Frustrating spins 1/2 on an 11-site fragment of the face-centred cubic lattice

All 11 sites have spin s = 1/2. H = Σ J Sᵢ·Sⱼ over 22 bonds:
J = 1 on 1–3, 2–3, 3–4, 3–7, 3–8, 5–9, 6–9, 7–9, 9–10, 9–11
J = x on 1–2, 2–6, 2–7, 2–8, 4–8, 5–6, 6–7, 6–10, 7–8, 7–10, 8–10, 10–11
As x rises from 0, bound the first point x* at which the ground state's total spin changes.

Bounds are rounded outwards (lower ones down, upper ones up), and the intercepts and slopes of the states' lines are rounded up. Percentages come from the printed bounds.

Write H = A + xB. For x ≤ 0, Lieb–Mattis applies to the sublattices {1,2,4…8,10,11} and {3,9}, of spins 9×1/2 = 9/2 and 2×1/2 = 1, so S = 7/2. Let E be the lowest energy with S = 7/2, and F that of the other 5 sectors. Certified diagonalization (<0.1 s) gives, at x = 0:
S | multiplets | energy ≥ | slope ⟨B⟩ ≤
1/2 | 132 | −3.143 | 0.951
3/2 | 165 | −3.259 | 1.444
5/2 | 110 | −3.370 | 2.093
7/2 | 44 | −3.478 | 2.894
9/2 | 10 | −0.619 | 2.938
11/2 | 1 | 2.499 | 3.001

Split B into solvable pieces, with S(…) summing spins:
  0.5 S₂·S(1,6,7,8) ≥ −0.5×(1/2)×(2 + 1) = −0.75; likewise S₆·S(2,5,7,10), S₈·S(2,4,7,10) and S₁₀·S(6,7,8,11)
  0.5 S₂·S(1,7) ≥ −0.5×(1/2)×(1 + 1) = −0.5; likewise S₆·S(5,7), S₈·S(4,7) and S₁₀·S(7,11)
Pairs in several pieces get their full J: 2×0.5 = 1 on 1–2, 2–6, 2–7, 2–8 (and pairs equivalent by symmetry). So B ≥ −4×0.75 − 4×0.5 = −5. By Weyl, F ≥ −3.37 − 5x while E's state at x = 0 gives E ≤ −3.477 + 2.894x, so x* ≥ 0.107/7.894 ≥ 0.0135.

E and F are concave, so they lie above their chords and below their states' lines ⟨A⟩ + x⟨B⟩. The spin holds while one of E's lines is under F's chords, and has changed once one of F's lines is under E's chords. A coarse scan first finds the spin changed at x = 0.5, so start there.
x = 0.5: E ≥ −2.049 with line −3.45 + 2.803x, and F ≥ −3.626 (S = 3/2) with line −2.55 − 2.15x.
  −3.477 + 2.894x minus F's chord is −0.107 at 0 and 1.596 at 0.5, so x* ≥ 0.5×0.107/1.703 ≥ 0.031.
  S = 5/2's line from x = 0, −3.369 + 2.093x, minus E's chord is 0.109 at 0 and −0.2735 at 0.5, so x* ≤ 0.5×0.109/0.3825 ≤ 0.15.
x = 0.1: E ≥ −3.189 with line −3.476 + 2.883x, and F ≥ −3.178 (S = 5/2) with line −3.349 + 1.72x.
  [0, 0.1] is safe: at worst, at 0.1, −3.187 < −3.178.
  −3.476 + 2.883x minus F's chord is −0.0097 at 0.1 and 1.5915 at 0.5, so x* ≥ 0.1 + 0.4×0.0097/1.6012 ≥ 0.1024.
  −3.349 + 1.72x minus E's chord is 0.012 at 0.1 and −0.44 at 0.5, so x* ≤ 0.1 + 0.4×0.012/0.452 ≤ 0.1107.
x = 0.115: E ≥ −3.1452 with line −3.4763 + 2.8806x, and F ≥ −3.1523 (S = 5/2) with line −3.3421 + 1.651x.
  −3.4763 + 2.8806x minus F's chord is −0.01024 at 0.1 and 0.007269 at 0.115, so x* ≥ 0.1 + 0.015×0.01024/0.017509 ≥ 0.1087.
  −3.3421 + 1.651x minus E's chord is 0.012 at 0.1 and −0.007035 at 0.115, so x* ≤ 0.1 + 0.015×0.012/0.019035 ≤ 0.1095.
x = 0.109: E ≥ −3.1625 with line −3.4764 + 2.8813x, and F ≥ −3.1623 (S = 5/2) with line −3.3451 + 1.6786x.
  [0.1, 0.109] is safe: at worst, at 0.109, −3.16233 < −3.16230.
  −3.4764 + 2.8813x minus F's chord is −0.0000383 at 0.109 and 0.0072495 at 0.115, so x* ≥ 0.109 + 0.006×0.0000383/0.0072878 ≥ 0.1090.
  −3.3421 + 1.651x minus E's chord is 0.000359 at 0.109 and −0.007035 at 0.115, so x* ≤ 0.109 + 0.006×0.000359/0.007394 ≤ 0.1093.

So 0.1090 ≤ x* ≤ 0.1093. The width is 0.28% of the lower end, and Weyl's bound reached 12% of that end. To first order in x, S = 5/2 would cross at (−3.37 + 3.478)/(2.894 − 2.093) ≈ 0.135. Classical spins start to cant near 0.106. Further diagonalization finds a ground state with S = 5/2 at x = 0.11; S = 3/2 at x = 0.5; S = 1/2 at x = 1, 1.5, 2, 3, 5 and 10.